Classical Heisenberg spins on the Shastry–Sutherland lattice, with J₁, J₂ and J₄

The infinite Shastry–Sutherland lattice has sites (1,−2), (−2,−1), (2,1), (−1,2), repeated with periods (6,0) and (0,6), with metric R² = x² + y². Each site has a classical unit vector S in three dimensions, and H = Σ J Sᵢ·Sⱼ, counting each pair once, with couplings labelled by symmetry class.

class | R² | example | pairs per site
1 | 8 | (4,−1) to (2,1) | 1/2
2 | 10 | (2,1) to (−1,2) | 2
4 | 32 | (1,−2) to (5,2) | 1/2

Bound the ground-state energy per site, E₀, for (J₁, J₂, J₄) = (8, 4, 1), (10, 11, 2), (−10, 2, 1) and (5, −3, 1).

Decimal bounds are rounded outwards (lower ones down, upper ones up). Gaps come from the printed bounds.

The Luttinger–Tisza method relaxes |S| = 1 on every site to ⟨|S|²⟩ = 1 on average. The energy is then a quadratic form in Fourier modes, so E₀ ≥ min λ(k), where λ is the lowest eigenvalue of Λ = ½ Σ J e^(ik·r), summed over the separations r from one sublattice to another. Here k·r = ux + vy, and the sublattices are those of (2,1), (1,−2), (−1,2) and (−2,−1). The nonzero upper entries are
Λ₁₂ = Λ₃₄ = (1/2)J₂(e^(i(−u+3v)) + e^(i(−u−3v)))
Λ₁₃ = Λ₂₄ = (1/2)J₂(e^(i(3u+v)) + e^(i(−3u+v)))
Λ₁₄ = (1/2)J₁ e^(i(2u−2v)) + (1/2)J₄ e^(i(−4u+4v))
Λ₂₃ = (1/2)J₁ e^(i(−2u−2v)) + (1/2)J₄ e^(i(4u+4v))

Symmetric points of the zone, with some exact eigenvalues, are:
k₁ = (0°, 0°): (−J₁ − J₄)/2 (×2), (J₁ − 4J₂ + J₄)/2, (J₁ + 4J₂ + J₄)/2
k₂ = (30°, 0°)
k₃ = (30°, 30°): (−J₁ − J₄)/2 (×2), (J₁ + J₄)/2 (×2)

For (8, 4, 1), in terms of each class's mean C = ⟨Sᵢ·Sⱼ⟩, the energy per site is E = 4C₁ + 8C₂ + (1/2)C₄ ≥ −25/2. A squared sum of the spins a, b, c, … of a cluster is never negative, and averaging it over the cluster's symmetry images constrains these means. Brackets give the classes of its pairs. Elaborate squares can do better than simple ones, but are listed only where they match the best bound from λ.
On the rhombus a (1,−2), b (4,−1), c (2,1), d (5,2) [bc in class 1; ab, ac, bd, cd in 2; ad in 4], ⟨|a + 2b + 2c + d|²⟩ = 10 + 8C₁ + 16C₂ + 2C₄, so L₁ = 5 + 4C₁ + 8C₂ + C₄ ≥ 0. So E + 11/2 = L₁ + (1/2)(1 − C₄) ≥ 0.
In floating point, λ = −9/2, −5.3151, −9/2 at the symmetric points. The least found is −11/2, at k = (15°, 10°).
Coplanar spins at azimuth k·r + φ on the site at r (one φ for each sublattice), with k = (0°, 40°), φ = (0°, 0°, −160°, −160°), all at polar angle 90° (as whenever none is given), have C = (−1/2, −1/2, 1) and E = −11/2. So E₀ = −11/2. Relative to the size of the upper bound, the gaps were 127% (bonds) and 0 (squares). The lower bound used only ⟨|S|²⟩ = 1, so it holds for every mode. The uniform mode has eigenvalue 25/2, so at magnetization M, E ≥ −11/2 + 18M², and a field h ≥ 36, which adds −hM, saturates the spins.

For (10, 11, 2), E = 5C₁ + 22C₂ + C₄ ≥ −28.
On the sites of L₁, ⟨|a + b + c + d|²⟩ = 4 + 2C₁ + 8C₂ + 2C₄, so L₂ = 2 + C₁ + 4C₂ + C₄ ≥ 0. So E + 16 = 5L₂ + 2(1 + C₂) + 4(1 − C₄) ≥ 0.
Here λ = −16, −11.7047, −6 at the symmetric points. The least found is −16, at k₁.
Collinear spins with k = (0°, 0°), φ = (0°, 180°, 180°, 0°) have C = (1, −1, 1) and E = −16. So E₀ = −16. The gaps were 75% (bonds) and 0 (squares).

For (−10, 2, 1), E = −5C₁ + 4C₂ + (1/2)C₄ ≥ −19/2. Better, E + 17/2 = (1/2)L₂ + (11/2)(1 − C₁) + 2(1 + C₂) ≥ 0.
Here λ = −17/2, −5.8523, −9/2 at the symmetric points. The least found is −17/2, at k₁.
Collinear spins with k = (0°, 0°), φ = (0°, 180°, 180°, 0°) have C = (1, −1, 1) and E = −17/2. So E₀ = −17/2. The gaps were 12% (bonds) and 0 (squares).

For (5, −3, 1), E = (5/2)C₁ − 6C₂ + (1/2)C₄ ≥ −9.
On the triangle a (2,1), b (−1,2), c (1,4) [bc in 1; ab, ac in 2], L₃ = ⟨|b + c − a|²⟩ = 3 + 2C₁ − 4C₂ ≥ 0.
On the sites of L₁, ⟨|b + c − a − d|²⟩ = 4 + 2C₁ − 8C₂ + 2C₄, so L₄ = 2 + C₁ − 4C₂ + C₄ ≥ 0. So E + 4 = L₃ + (1/2)L₄ ≥ 0.
Here λ = −3, −3.6056, −3 at the symmetric points. The least found is −19/5, at k = (16.5°, 4.9°). A grid of N steps along each reciprocal period misses at most B(2π/N)²/8, where B sums bounds on Λ's second derivatives in those phases. With B = 8/3, the grids N = 8, 64, 8192 (refined only where needed, in interval arithmetic) have the least λ = −3.8000, −3.8000, −19/5, and so prove E₀ ≥ −4.01, −3.8033, −3.8001, in 5 s.
Coplanar spins with k = (0°, 17.7°), φ = (0°, 0°, −70.8°, −70.8°) have C = (−0.2790, 0.6004, 1) and E ≤ −3.7999. So −3.8001 ≤ E₀ ≤ −3.7999. The gaps were 137% (bonds), 5.3% (squares) and 0.0053% (Luttinger–Tisza, all from the grid and rounding).